Casimir bounds for a Heisenberg magnet on a graph of six sites and eight bonds

Site i has spin sᵢ and spin vector Sᵢ (ħ = 1). Enclose the lowest eigenvalue E₀ of
  (a) H = S₁·S₂ + S₂·S₃ + S₂·S₄ + S₃·S₄ + S₃·S₅ + S₃·S₆ + S₄·S₅ + S₄·S₆, with all spins 1/2
  (b) H = 2S₁·S₂ + S₂·S₃ + S₂·S₄ + 2S₃·S₄ + 2S₃·S₅ + 2S₃·S₆ + 2S₄·S₅ + 2S₄·S₆, with all spins 1/2

Bounds are rounded outwards (lower ones down, upper ones up). Percentages come from the rounded numbers as printed.

(a) Giving each term its own lowest eigenvalue, E₀ ≥ −6. Larger blocks can do better, and the addition of angular momenta solves some of them.

If the spins of two groups of sites add up to p ≥ q, the scalar product of their spin vectors is at least −q(p + 1). Allowing stars (a site with some of its neighbours), write H as the sum of the left sides in
  S₁·S₂ ≥ −(1/2)·(3/2) = −3/4
  S₃·(S₂ + S₅ + S₆) ≥ −(1/2)·(5/2) = −5/4
  S₄·(S₂ + S₃ + S₅ + S₆) ≥ −(1/2)·3 = −3/2
So E₀ ≥ −7/2 = −3.5.

Over all pairs of a group with total spin S, Σ Sᵢ·Sⱼ = [S(S+1) − Σ sᵢ(sᵢ+1)]/2. Allowing fully connected groups, write H as the sum of the left sides in
  (1/2)S₁·S₂ ≥ −(1/2)·(1/2)·(3/2) = −3/8
  (1/2)S₂·(S₁ + S₃ + S₄) ≥ −(1/2)·(1/2)·(5/2) = −5/8
  (1/2)S₃·(S₂ + S₅ + S₆) ≥ −5/8
  (1/2)S₄·(S₂ + S₅ + S₆) ≥ −5/8
  (1/2)[S₃·S₄ + S₃·S₅ + S₄·S₅] ≥ (1/2)(3/4 − 3·(3/4))/2 = −3/8
  (1/2)[S₃·S₄ + S₃·S₆ + S₄·S₆] ≥ −3/8
The shared terms add up: 1/2 + 1/2 = 1 for S₁·S₂, S₂·S₃, S₂·S₄, S₃·S₅, S₃·S₆, S₄·S₅, S₄·S₆, S₃·S₄. So E₀ ≥ −3. Allowing bipartite blocks (two groups with every bond between them) gains nothing.

For an upper bound, take a + 2b − c − d, where a = (1,2)(3,5)(4,6), b = (1,2)(3,6)(4,5), c = (1,5)(2,3)(4,6), d = (1,6)(2,4)(3,5) are products of singlets (↑↓ − ↓↑)/√2. Between two of them, Sᵢ·Sⱼ is −3/4 or 3/4 times the overlap if their bonds link i to j in an odd or even number of steps, and otherwise 0. So
  ⟨a|H|a⟩ = (3/4)(−1 − 1 − 1) = −9/4
  ⟨a|b⟩ = 1/2, ⟨a|H|b⟩ = (3/8)(−1 + 1 − 1 − 1 − 1 − 1) = −3/2
  ⟨a|c⟩ = −1/2, ⟨a|H|c⟩ = (−3/8)(−1 − 1 − 1 − 1) = 3/2
  ⟨a|d⟩ = −1/2, ⟨a|H|d⟩ = (−3/8)(−1 − 1 − 1 − 1) = 3/2
  ⟨b|H|b⟩ = (3/4)(−1 − 1 − 1) = −9/4
  ⟨b|c⟩ = −1/4, ⟨b|H|c⟩ = (−3/16)(−1 − 1 − 1 + 1 − 1 − 1 − 1 − 1) = 9/8
  ⟨b|d⟩ = −1/4, ⟨b|H|d⟩ = (−3/16)(−1 − 1 − 1 + 1 − 1 − 1 − 1 − 1) = 9/8
  ⟨c|H|c⟩ = (3/4)(−1 − 1) = −3/2
  ⟨c|d⟩ = 1/4, ⟨c|H|d⟩ = (3/16)(−1 − 1 − 1 + 1 − 1 − 1 − 1 − 1) = −9/8
  ⟨d|H|d⟩ = (3/4)(−1 − 1) = −3/2
and ⟨H⟩ = [−9/4 + 4·(−3/2) − 2·(3/2) − 2·(3/2) + 4·(−9/4) − 4·(9/8) − 4·(9/8) − 3/2 + 2·(−9/8) − 3/2]/[1 + 4·(1/2) − 2·(−1/2) − 2·(−1/2) + 4 − 4·(−1/4) − 4·(−1/4) + 1 + 2·(1/4) + 1] = −25/9 ≤ −2.7777.

Hence −3 ≤ E₀ ≤ −2.7777, a gap of 8.0% of the trial energy's depth below the spectrum's mean (at 0). Numerically (uncertified) E₀ ≈ −2.7808, so the lower bound has 99% of the slack.

(b) Term by term, E₀ ≥ −21/2.

Allowing stars, write H as the sum of the left sides in
  2S₁·S₂ ≥ −2·(1/2)·(3/2) = −3/2
  S₃·(S₅ + S₆) ≥ −(1/2)·2 = −1
  S₃·(S₂ + S₄ + S₅ + S₆) ≥ −3/2
  S₄·(S₅ + S₆) ≥ −1
  S₄·(S₂ + S₃ + S₅ + S₆) ≥ −3/2
Here 1 + 1 = 2 for S₃·S₅, S₃·S₆, S₃·S₄, S₄·S₅, S₄·S₆. So E₀ ≥ −13/2 = −6.5.

Allowing fully connected groups, write H as the sum of the left sides in
  2S₁·S₂ ≥ −3/2
  S₃·(S₂ + S₅ + S₆) ≥ −5/4
  S₄·(S₂ + S₅ + S₆) ≥ −5/4
  S₃·S₄ + S₃·S₅ + S₄·S₅ ≥ (3/4 − 3·(3/4))/2 = −3/4
  S₃·S₄ + S₃·S₆ + S₄·S₆ ≥ −3/4
Here 1 + 1 = 2 for S₃·S₅, S₃·S₆, S₄·S₅, S₄·S₆, S₃·S₄. So E₀ ≥ −11/2 = −5.5. Allowing bipartite blocks gains nothing.

For an upper bound, take 3a + 4b − c − d, where a = (1,2)(3,5)(4,6), b = (1,2)(3,6)(4,5), c = (1,5)(2,3)(4,6), d = (1,6)(2,4)(3,5). So
  ⟨a|H|a⟩ = (3/4)(−2 − 2 − 2) = −9/2
  ⟨a|b⟩ = 1/2, ⟨a|H|b⟩ = (3/8)(−2 + 2 − 2 − 2 − 2 − 2) = −3
  ⟨a|c⟩ = −1/2, ⟨a|H|c⟩ = (−3/8)(−2 − 1 − 2 − 2) = 21/8
  ⟨a|d⟩ = −1/2, ⟨a|H|d⟩ = (−3/8)(−2 − 1 − 2 − 2) = 21/8
  ⟨b|H|b⟩ = (3/4)(−2 − 2 − 2) = −9/2
  ⟨b|c⟩ = −1/4, ⟨b|H|c⟩ = (−3/16)(−2 − 1 − 1 + 2 − 2 − 2 − 2 − 2) = 15/8
  ⟨b|d⟩ = −1/4, ⟨b|H|d⟩ = (−3/16)(−2 − 1 − 1 + 2 − 2 − 2 − 2 − 2) = 15/8
  ⟨c|H|c⟩ = (3/4)(−1 − 2) = −9/4
  ⟨c|d⟩ = 1/4, ⟨c|H|d⟩ = (3/16)(−2 − 1 − 1 + 2 − 2 − 2 − 2 − 2) = −15/8
  ⟨d|H|d⟩ = (3/4)(−1 − 2) = −9/4
and ⟨H⟩ = [9·(−9/2) + 24·(−3) − 6·(21/8) − 6·(21/8) + 16·(−9/2) − 8·(15/8) − 8·(15/8) − 9/4 + 2·(−15/8) − 9/4]/[9 + 24·(1/2) − 6·(−1/2) − 6·(−1/2) + 16 − 8·(−1/4) − 8·(−1/4) + 1 + 2·(1/4) + 1] = −113/22 ≤ −5.1363.

Hence −5.5 ≤ E₀ ≤ −5.1363, a gap of 7.1% of the trial energy's depth below the spectrum's mean (at 0). Numerically E₀ ≈ −5.1375, so the lower bound has over 99% of the slack.